Ground state of a quantum graph with one independent loop and six Dirichlet ends

The wires are CD, EF, FI, GH, GJ, IK, DO, FO, IO, JO, LO of length 1; AB, BC, BD, DE, EG, JL, LM, CO of length 2. On each, the Hamiltonian is −d²/dx². At an end marked O, ψ = 0. At the vertices A to M, ψ is continuous and its outgoing slopes add up to zero. Bound the lowest level λ₁.

Bounds are rounded outwards (lower ones down, upper ones up), and the tabulated energies are rounded up. Gaps come from the printed bounds.

The total length is 27, and cutting AB, GH, IK or LM would isolate a part from O, so rearrangement onto an interval with one free end gives λ₁ ≥ π²/2916 ≥ 0.00338.

The torsion function w solves −w″ = 1. Its vertex values, named after the vertices, obey Σ(own − neighbour's)/ℓ = Σℓ/2, summed over a vertex's wires, of lengths ℓ:

A − B = 2
−A + 3B − C − D = 6
−B + 4C − 2D = 5
−B − 2C + 6D − E = 6
−D + 4E − 2F − G = 5
−2E + 6F − 2I = 3
−E + 5G − 2H − 2J = 4
−2G + 2H = 1
−2F + 6I − 2K = 3
−2G + 5J − L = 4
−2I + 2K = 1
−J + 4L − M = 5
−L + M = 2

So (A, B, C, D, E, F, G, H, I, J, K, L, M) = (3870, 3250, 2140, 1880, 1890, 1066, 1998, 2153, 843, 1277, 998, 1149, 1769)/310.

wire | ℓ | w, with x from the first end | maximum | ∫w | ∫w²
AB | 2 | 387/31 − x²/2 | 387/31 at A | 23.63 | 280.00
BC | 2 | 325/31 − 49x/62 − x²/2 | 325/31 at B | 18.05 | 165.15
BD | 2 | 325/31 − 75x/62 − x²/2 | 325/31 at B | 17.22 | 151.48
CD | 1 | 214/31 − 21x/62 − x²/2 | 214/31 at C | 6.57 | 43.19
DE | 2 | 188/31 + 63x/62 − x²/2 | 6.581 at x = 63/62 | 12.83 | 82.32
EF | 1 | 189/31 − 669x/310 − x²/2 | 189/31 at E | 4.85 | 24.12
EG | 2 | 189/31 + 182x/155 − x²/2 | 6.786 at x = 182/155 | 13.21 | 87.30
FI | 1 | 533/155 − 34x/155 − x²/2 | 3.439 at F | 3.16 | 10.05
GH | 1 | 999/155 + x − x²/2 | 6.945 at H | 6.78 | 45.97
GJ | 1 | 999/155 − 283x/155 − x²/2 | 6.445 at G | 5.37 | 29.24
IK | 1 | 843/310 + x − x²/2 | 3.219 at K | 3.05 | 9.34
JL | 2 | 1277/310 + 123x/155 − x²/2 | 4.434 at x = 123/155 | 8.49 | 36.13
LM | 2 | 1149/310 + 2x − x²/2 | 5.706 at M | 10.08 | 51.51
CO | 2 | 214/31 − 76x/31 − x²/2 | 214/31 at C | 7.57 | 36.64
DO | 1 | 188/31 − 345x/62 − x²/2 | 188/31 at D | 3.12 | 12.77
FO | 1 | 533/155 − 911x/310 − x²/2 | 3.439 at F | 1.80 | 4.24
IO | 1 | 843/310 − 344x/155 − x²/2 | 2.719 at I | 1.44 | 2.70
JO | 1 | 1277/310 − 561x/155 − x²/2 | 4.119 at J | 2.14 | 6.01
LO | 1 | 1149/310 − 497x/155 − x²/2 | 3.706 at L | 1.94 | 4.90

For a positive function, the least value of −w″/w is a lower bound (Barta), so λ₁ ≥ 1/max w ≥ 0.08010. As a trial state, w gives λ₁ ≤ ∫w/∫w² ≈ 151.30/1083.1, at most 0.1397.

Grounding one more vertex (ψ = 0 there) gives a lowest level of at most λ₂. The new torsion function peaks at 6.640 for A, 6.366 for B, 7.352 for C, 51/7 for D, 144/13 for E, 12.00 for F, 11.98 for G, 12.20 for H, 12.32 for I, 12.24 for J, 12.41 for K, 12.42 for L and 12.46 for M. With B grounded it has A = 2, C = 393/152, D = 203/76, E = 369/76, F = 559/190, G = 2229/380, H = 2419/380, I = 939/380, J = 1471/380, K = 1129/380, L = 1377/380, M = 2137/380 and peaks at H, so Barta gives λ₂ ≥ 0.157.

With more digits, the energy of w is 151.300/1083.06 ≈ 0.139697, and its variance is 27/1083.06 − 0.139697² ≈ 0.005414. Temple's bound is 0.139697 − 0.005414/(0.157 − 0.139697), which leaves nothing. Each further step solves −v″ = w and replaces w by v. The table gives its energy and variance, and Temple's bound both with λ₂ ≥ 0.157 and with λ₂ ≥ 0.228, which an exact count of levels proves.

step | upper | variance | lower, with 0.157 | with 0.228 | smaller gap/upper | time so far
1 | 0.1397 | 0.005414 | no bound | 0.0783 | 44% | <1 ms
2 | 0.1246 | 0.000612 | 0.1057 | 0.1186 | 4.8% | 3 ms
3 | 0.1207 | 0.000163 | 0.1162 | 0.1191 | 1.3% | 5 ms
4 | 0.11961 | 4.45×10⁻⁵ | 0.11841 | 0.11919 | 0.35% | 8 ms

With the bound on λ₂ at 1.91 times the last energy, this converges slowly. On a wire of length ℓ, a solution of energy k² is fixed by its end values, which allows an exact count. The number of levels below k² is Σ⌊kℓ/π⌋ plus the number of negative Gaussian pivots of the vertex matrix with diagonal Σ cot kℓ and off-diagonals −1/sin kℓ.

Here every kℓ is below π, so only the pivots count.

k | pivots, A to M | count
0.3452 | 1.21, 1.60, 3.66, 0.897, 2.45, 4.78, 5.02, 1.04, 5.79, 1.55, 0.707, 2.33, 0.155 | 0
0.3453 | 1.21, 1.59, 3.65, 0.891, 2.44, 4.76, 5.00, 1.03, 5.75, 1.45, 0.616, 1.72, −0.226 | 1

The count alone gives 0.119163 ≤ λ₁ ≤ 0.119233. The iteration's best lower bound is sharper, so in all 0.11919 ≤ λ₁ ≤ 0.119233.